A donor in a square quantum well in a strong magnetic field

A unit charge sits at the origin, and the electron is kept to 0 < z < 4 by hard walls, with no image forces. In effective atomic units the nonrelativistic electron has H = ½(p + A)² − 100 − 1/r, with A = 100(−y, x, 0), so B = 200, and the lowest Landau level is at 0. In the 3D continuum, enclose E, the second level with L_z = −2.

Bounds, including those on constants and percentages, are rounded outwards (lower ones down, upper ones up), as are the least and greatest depths. Gaps and percentages come from the printed numbers.

Since 1/r ≤ 1/z, one-dimensional hydrogen gives E ≥ −1/8. Binding is measured from the empty well's second level, (1/8)π² ≈ 1.2337006.

The Landau level n costs 200n. Let Vₙ(z) be the attraction's element between levels 0 and n. A unit charge at the origin has V₀ = 10·[(3 − 4ζ² + 4ζ⁴)g + 6ζ − 4ζ³]/8, with ζ = 10·|z| and g = √π exp(ζ²) erfc ζ. That peaks at (3/8)√(100π) ≤ 6.65, where (Vₙ/V₀)² = 1/12, 3/128 and 5/512 for n = 1, 2, 3, and falls as 1/|z| − 0.015/|z|³. On n ≥ 1, a computed matrix norm gives 1/r ≤ 0.53n√B, so the attraction and E use at most 0.53/√200 + 1.2338/200 ≤ 0.044 of those levels' cost. Completing the square on them puts E between the second levels of the 1D wells V₀ and
  W = V₀ + Y/0.956,  Y = Σ Vₙχₙ over all n ≥ 1.
Freezing z gives χₙ = Vₙ/(200n), and Schur's test allows the smoothed χₙ = (200n + ½p_z²)⁻¹Vₙ, taken on the whole line. The table's Y is summed from unrounded Vₙ.
z | axial attraction | V₀ | V₁ | V₂ | frozen Y | smoothed Y
0 | ∞ | 6.65 | 1.92 | 1.0 | 0.022 | 0.018
0.05 | 20.0 | 6.19 | 1.57 | 0.73 | 0.014 | 0.013
0.1 | 10.0 | 5.34 | 1.04 | 0.39 | 0.0059 | 0.0060
0.2 | 5.00 | 3.86 | 0.425 | 0.097 | 9.3e-4 | 0.0011
0.4 | 2.50 | 2.30 | 0.0985 | 0.0095 | 4.9e-5 | 5.6e-5
1 | 1.00 | 0.985 | 0.00817 | 1.6e-4 | 3.3e-7 | 3.4e-7
4 | 0.250 | 0.250 | 1.35e-4 | 1.8e-7 | 9.1e-11 | 9.1e-11

The nodes of u″ = −q²u, q² = 2(depth + ε), count the levels below ε. Take ε = 0.39 with the frozen W's greatest depth in each step, and ε = 0.545 with V₀'s least. Start from u(0) = 0, and carry q and u′/u unrounded.
z | greatest | q | final u′/u | least | q | final u′/u
0 to 0.17 | 6.68 | 3.76 | 5.06 | 4.24 | 3.09 | 5.33
0.17 to 0.26 | 4.25 | 3.05 | 2.86 | 3.23 | 2.75 | 3.11
0.26 to 0.34 | 3.25 | 2.70 | 1.84 | 2.63 | 2.52 | 2.07
0.34 to 0.43 | 2.64 | 2.46 | 1.10 | 2.16 | 2.33 | 1.33
0.43 to 0.51 | 2.17 | 2.26 | 0.632 | 1.85 | 2.19 | 0.850
0.51 to 0.61 | 1.87 | 2.13 | 0.163 | 1.57 | 2.06 | 0.387
0.61 to 0.72 | 1.58 | 1.98 | −0.273 | 1.34 | 1.94 | −0.0325
0.72 to 0.83 | 1.36 | 1.87 | −0.684 | 1.17 | 1.85 | −0.417
0.83 to 1 | 1.19 | 1.78 | −1.41 | 0.985 | 1.75 | −1.03
1 to 1.2 | 0.989 | 1.66 | −2.80 | 0.824 | 1.65 | −2.03
1.2 to 2 | 0.827 | 1.56 | 1.71 (after a node) | 0.498 | 1.44 | 2.43 (after a node)
2 to 2.4 | 0.5 | 1.33 | 0.525 | 0.415 | 1.39 | 0.753
2.4 to 2.7 | 0.417 | 1.27 | 0.0137 | 0.369 | 1.35 | 0.139
2.7 to 3.1 | 0.371 | 1.23 | −0.646 | 0.321 | 1.32 | −0.590
3.1 to 4 | 0.323 | 1.19 | −8030 | 0.249 | 1.26 | 1310 (after a node)
With 1 and 2 nodes, 0.39 ≤ E ≤ 0.545.

With fine steps, and χ₁ to χ_N smoothed and used in the trial f(z)(|0⟩ + Σχₙ|n⟩):
N | lower | upper | gap/binding | seconds
0 | 0.474175 | 0.474265 | 0.012% | 0.1
1 | 0.474173 | 0.474242 | 0.0091% | 0.1
3 | 0.474173 | 0.474241 | 0.0090% | 0.1
Relative gaps use the electron's binding energy at the best upper bound, 0.7594596. The adiabatic approximation, which keeps V₀ alone, has its level between 0.474208 and 0.474265. So the fine steps account for a gap of at most 0.0076%, and that approximation misses at most 0.012% of the binding. The binding energy is overstated 1.79 times by 1/r ≤ 1/z.

The adiabatic state has ⟨V₀⟩ ≈ 0.744, ⟨z⟩ ≈ 2.1 and √⟨z²⟩ ≈ 2.37 (uncertified), and rms distance from the axis √(6/200) ≈ 0.173.

Varying the lower wall's z at fixed width:
lower wall's z | lower | upper
0 | 0.474173 | 0.474241
−0.5 | −0.001836 | −0.001755
−1 | −0.062140 | −0.062049
−1.5 | −0.03434 | −0.03422
−2 | −0.00714 | −0.00701